Which solvable potential comes closest to the Debye-screened Cornell potential for bottomonium?

In the continuum in three dimensions, H = −0.2∇² + V(r), in GeV and GeV⁻¹, for two quarks of mass 5, with V(r) = −0.5e^(−0.1r)/r + 2(1 − e^(−0.1r)). With n radial nodes, bound the levels (n = 1, ℓ = 2), (n = 0, ℓ = 4), (n = 0, ℓ = 6) and (n = 2, ℓ = 3) by pointwise comparison with solvable potentials. Errors, in brackets, are relative to the binding energy below V(∞) = 2.

Bounds are rounded outwards (lower ones down, upper ones up). Errors and the gap come from the printed numbers.

Let U be V plus the centrifugal term. If U − W ≥ c everywhere, min–max puts each level above c plus W's level, and U − W ≤ c puts it below. Each c is proved in interval arithmetic, for rounded parameters. Only some of the forms tried are listed. On each side the last is the best, leaving aside any that barely improves on a simpler one. Errors are measured from the middle of the node count's interval.

For n = 1, ℓ = 2, U = −0.5e^(−0.1r)/r + 2(1 − e^(−0.1r)) + 1.2/r², and a validated node count gives 0.85843 < E < 0.85844.
- The Coulomb form, W = 0.2[s(s − 1)/r² − b/r], has the level 0.2[−b²/(2n + 2s)²]. With s = 3 and b = 9.88: W = 1.2/r² − 1.976/r and U − W ≥ 1.051, tightest at r ≈ 3.2. Adding 0.2[−(9.88/8)²] ≈ −0.305 gives E ≥ 0.74 (10%).
- The Pöschl–Teller form, W = 0.2[α²s(s − 1)/sinh²(αr) − α²b(b + 1) sech²(αr)], has the level 0.2[−α²(b − s − 2n)²] if b > s + 2n. With α = 0.22, s = 2.5 and b = 9.78: W = 0.0363/sinh²(0.22r) − 1.020546912 sech²(0.22r) and U − W ≥ 1.12035, tightest at r ≈ 1.5 and 4.9. Adding 0.2[−(0.22·5.28)²] ≈ −0.26986 gives E ≥ 0.8504 (0.70%).
- From below, the search found no gain from moving s away from 3 in the Coulomb form.
- The oscillator form, W = 0.2[s(s − 1)/r² + b²r²], has the level 0.2[b(4n + 2s + 1)]. With s = 3 and b = 0.304: W = 1.2/r² + 0.0184832r² and U − W ≤ 0.2817, tightest at r ≈ 4.2. Adding 0.2[0.304·11] ≈ 0.6688 gives E ≤ 0.951 (8.1%).
- Pöschl–Teller, with α = 0.12, s = 3 and b = 24.4: W = 0.01728/sinh²(0.12r) − 1.7849088 sech²(0.12r) and U − W ≤ 2.0118, tightest at r ≈ 4.2. Adding 0.2[−(0.12·19.4)²] ≈ −1.0839 gives E ≤ 0.928 (6.1%).
- The trigonometric Rosen–Morse form, W = 0.2[s(s − 1)α²/sin²(αr) − bα cot(αr)], has the level 0.2[−b²/(2n + 2s)² + α²(n + s)²] inside a wall at π/α. With α = 0.26, s = 3.8 and b = 9.7: W = 0.1438528/sin²(0.26r) − 0.5044 cot(0.26r) and U − W ≤ 0.75945, tightest at r ≈ 1.7 and 5.1. Adding 0.2[1.248² − (9.7/9.6)²] ≈ 0.10731 gives E ≤ 0.8668 (0.73%).
- From above, the search found no gain from moving s away from 3 in the oscillator form.
The gap is 1.4%. This is how far the two best curves lie from U:
r | 1.2 | 1.9 | 4.3 | 5.5 | 6.7
probability inside r | 2% | 15% | 49% | 86% | 98%
Pöschl–Teller, below | 0.0133 | 0.0056 | 0.0023 | 0.0035 | 0.0296
trigonometric Rosen–Morse, above | 0.0323 | 0.0018 | 0.0037 | 0.0014 | 0.0297

For n = 0, ℓ = 4, U = −0.5e^(−0.1r)/r + 2(1 − e^(−0.1r)) + 4/r², and a validated node count gives 0.92058 < E < 0.92059.
- Coulomb, with s = 5 and b = 12.8: W = 4/r² − 2.56/r and U − W ≥ 1.2154, tightest at r ≈ 3.9. Adding 0.2[−(12.8/10)²] ≈ −0.3277 gives E ≥ 0.887 (3.1%).
- Pöschl–Teller, with α = 0.17, s = 4.37 and b = 12.6: W = 0.085121482/sinh²(0.17r) − 0.9904608 sech²(0.17r) and U − W ≥ 1.31059, tightest at r ≈ 3.1 and 5.1. Adding 0.2[−(0.17·8.23)²] ≈ −0.39150 gives E ≥ 0.9190 (0.15%).
- Oscillator, with s = 5 and b = 0.301: W = 4/r² + 0.0181202r² and U − W ≤ 0.2884, tightest at r ≈ 4.3. Adding 0.2[0.301·11] ≈ 0.6622 gives E ≤ 0.951 (2.8%).
- Pöschl–Teller, with α = 0.12, s = 5 and b = 24.2: W = 0.0576/sinh²(0.12r) − 1.7563392 sech²(0.12r) and U − W ≤ 2.0023, tightest at r ≈ 4.3 and 100. Adding 0.2[−(0.12·19.2)²] ≈ −1.0617 gives E ≤ 0.941 (1.9%).
- Trigonometric Rosen–Morse, with α = 0.2, s = 6.16 and b = 14.8: W = 0.2542848/sin²(0.2r) − 0.592 cot(0.2r) and U − W ≤ 0.90733, tightest at r ≈ 5.1. Adding 0.2[1.232² − (14.8/12.32)²] ≈ 0.01494 gives E ≤ 0.9223 (0.16%).

For n = 0, ℓ = 6, U = −0.5e^(−0.1r)/r + 2(1 − e^(−0.1r)) + 8.4/r², and a validated node count gives 1.141378 < E < 1.141379.
- Coulomb, with s = 7 and b = 18.5: W = 8.4/r² − 3.7/r and U − W ≥ 1.4653, tightest at r ≈ 5.2. Adding 0.2[−(18.5/14)²] ≈ −0.3492 gives E ≥ 1.116 (3.0%).
- Pöschl–Teller, with α = 0.14, s = 6.3 and b = 15.7: W = 0.1308888/sinh²(0.14r) − 1.0277848 sech²(0.14r) and U − W ≥ 1.48679, tightest at r ≈ 4.0. Adding 0.2[−(0.14·9.4)²] ≈ −0.346371 gives E ≥ 1.14041 (0.11%).
- Kratzer, with s = 12.9 and b = 61.4: W = 30.702/r² − 12.28/r and U − W ≤ 2.2906, tightest at r ≈ 5.1 and 25. Adding 0.2[−(61.4/25.8)²] ≈ −1.1327 gives E ≤ 1.158 (1.9%).
- Pöschl–Teller, with α = 0.1, s = 7 and b = 28.8: W = 0.084/sinh²(0.1r) − 1.71648 sech²(0.1r) and U − W ≤ 2.1066, tightest at r ≈ 5.5. Adding 0.2[−(0.1·21.8)²] ≈ −0.9505 gives E ≤ 1.157 (1.8%).
- Trigonometric Rosen–Morse, with α = 0.14, s = 8.8 and b = 23.4: W = 0.2690688/sin²(0.14r) − 0.6552 cot(0.14r) and U − W ≤ 1.192253, tightest at r ≈ 4.3 and 6.7. Adding 0.2[1.232² − (23.4/17.6)²] ≈ −0.049973 gives E ≤ 1.14228 (0.10%).

For n = 2, ℓ = 3, U = −0.5e^(−0.1r)/r + 2(1 − e^(−0.1r)) + 2.4/r², and a validated node count gives 1.15007 < E < 1.15008.
- Coulomb, with s = 4 and b = 15.7: W = 2.4/r² − 3.14/r and U − W ≥ 1.3514, tightest at r ≈ 4.6. Adding 0.2[−(15.7/12)²] ≈ −0.3423 gives E ≥ 1.009 (17%).
- Pöschl–Teller, with α = 0.16, s = 3.42 and b = 14.5: W = 0.042375168/sinh²(0.16r) − 1.15072 sech²(0.16r) and U − W ≥ 1.39797, tightest at r ≈ 2.0 and 7.1. Adding 0.2[−(0.16·7.08)²] ≈ −0.25665 gives E ≥ 1.1413 (1.0%).
- Oscillator, with s = 4 and b = 0.217: W = 2.4/r² + 0.0094178r² and U − W ≤ 0.5188, tightest at r ≈ 6.3. Adding 0.2[0.217·17] ≈ 0.7378 gives E ≤ 1.257 (13%).
- Pöschl–Teller, with α = 0.1, s = 4 and b = 27.8: W = 0.024/sinh²(0.1r) − 1.60128 sech²(0.1r) and U − W ≤ 2.0036, tightest at r ≈ 6.0 and ∞. Adding 0.2[−(0.1·19.8)²] ≈ −0.7841 gives E ≤ 1.220 (8.2%).
- Trigonometric Rosen–Morse, with α = 0.18, s = 5.32 and b = 15.4: W = 0.148925952/sin²(0.18r) − 0.5544 cot(0.18r) and U − W ≤ 1.0347, tightest at r ≈ 2.2 and 7.3. Adding 0.2[1.3176² − (15.4/14.64)²] ≈ 0.1259 gives E ≤ 1.161 (1.3%).

By these comparisons, the step from (n = 1, ℓ = 2) up to (n = 0, ℓ = 4) is between 0.052 and 0.072, which proves their order.